Lowest level of an octomino with free, attractive and hard walls

· A B C D
E F G · ·
H · · · ·

In the union of these 8 unit squares, a particle has the energy ∫|∇ψ|² + ∮αψ², so that ∂ψ/∂n + αψ = 0 on the boundary. Here α = ∞ (hard, ψ = 0) along the top of ABCD; α = −0.5 along the bottom of FG and the right of D; and α = 0 (free, or Neumann) on every other wall. Bound the lowest eigenvalue λ, in the continuum, and decide its sign. Then bound the probabilities of some well-occupied squares.

Bounds, including those on probabilities, are rounded outwards (lower ones down, upper ones up). Gaps and the probabilities' ranges come from the printed numbers.

Along a straight run of squares, the energy per unit probability is at least the lowest level of an interval with the same length and end coefficients.

direction | runs | length | α at the ends | level ≥
along x | ABCD | 4 | −0.5, 0 | −0.2667
along x | EFG | 3 | 0, 0 | 0
along x | H | 1 | 0, 0 | 0
along y | AF, BG | 2 | −0.5, ∞ | 0
along y | C, D | 1 | 0, ∞ | 2.4674
along y | EH | 2 | 0, 0 | 0

No square's two runs are cheaper than A's, so slicing gives λ ≥ −0.2667.

From above, try a piecewise bilinear ψ with these corner values:

 ·  0  0  0  0  0
17 13 10  7  1  0
18 19 20 19  ·  ·
19 19  ·  ·  ·  ·

Summed over A to H, ∫|∇ψ|² = (816 + 456 + 186 + 4 + 112 + 406 + 754 + 4)/6 = 1369/3 and ∫ψ² = (1596 + 876 + 228 + 4 + 10150 + 8848 + 7432 + 12658)/36 = 10448/9. The integral of ψ² is 2282/3 where α = −0.5. So λ ≤ 171/2612 ≤ 0.06547.

Hersch's method gives each shared edge its own number p, and adds p∫ψ² over that edge to the energy on one side and −p∫ψ² on the other, which changes nothing in total. Each square then separates into intervals with these Robin coefficients at their ends (α at walls), and λ is at least the lowest square's level. The table gives each interval's two coefficients and its ground state, with rounded constants and coordinates measured within the square, and adds up the exact levels, each rounded down.

square | x ends: ground state | y ends: ground state | level ≥
A | (0, 0.06): cos(0.243x) | (−1.01, ∞): sinh(0.173(1−y)) | 0.0588 − 0.0301 = 0.0287
B | (−0.06, 1.55): sin(0.956(1−x) + 0.55) | (−1.28, ∞): sinh(0.943(1−y)) | 0.9131 − 0.8886 = 0.0245
C | (−1.55, 1.31): cosh(1.56(1−x) + 1.2) | (0, ∞): cos(πy/2) | −2.4399 + 2.4674 = 0.0275
D | (−1.31, −0.5): cosh(1.56(1−x) − 0.33) | (0, ∞): cos(πy/2) | −2.4260 + 2.4674 = 0.0414
E | (0, 0.05): cos(0.222x) | (−0.02, 0): cosh(0.142(1−y)) | 0.0491 − 0.0202 = 0.0289
F | (−0.05, 0.08): cos(0.160x + 0.30) | (−0.5, 1.01): sin(0.0654(1−y) + 0.065) | 0.0257 + 0.0042 = 0.0299
G | (−0.08, 0): cosh(0.287(1−x)) | (−0.5, 1.28): sin(0.333(1−y) + 0.25) | −0.0822 + 0.1109 = 0.0287
H | (0, 0): 1 | (0, 0.02): cos(0.141y) | 0.0198

Hence λ ≥ 0.0198, set by H. Subdividing tightens this. Each row below uses the optimal p on its grid for the lower bound, and Rayleigh–Ritz with piecewise biquadratic functions for the upper one. The best trial state's kinetic energy is 0.395. Graded parts grow as 1:3:5:… from both ends.

parts per side | numbers p | functions | lower | upper | gap/kinetic energy | time
1 | 8 | 40 | 0.0267 | 0.0514 | 6.3% | 10 ms
2 equal | 48 | 144 | 0.0392 | 0.0487 | 2.4% | 20 ms
4 graded | 224 | 544 | 0.0445 | 0.0474 | 0.73% | 30 ms
8 graded | 960 | 2112 | 0.04636 | 0.04710 | 0.19% | 0.1 s
16 graded | 3968 | 8320 | 0.04686 | 0.04706 | 0.051% | 0.5 s

The attraction is too weak to pull λ below zero, which the printed certificate is the first to prove.

Add a potential ±v where the ground state has probability P. As a trial state it gives λ(±v) ≤ λ ± vP, so with λ ≤ 0.04706, Hersch's lower bounds on λ(+v) and λ(−v) confine P.

place | v | λ(+v) ≥ | λ(−v) ≥ | proved range of P | best trial state
H | 0.05 | 0.06053 | 0.03215 | 26.9% to 29.9% | 28.4%
E | 0.05 | 0.05879 | 0.03435 | 23.4% to 25.5% | 24.4%
F | 0.1 | 0.06820 | 0.02444 | 21.1% to 22.7% | 21.9%
G | 0.05 | 0.05609 | 0.03677 | 18.0% to 20.6% | 19.3%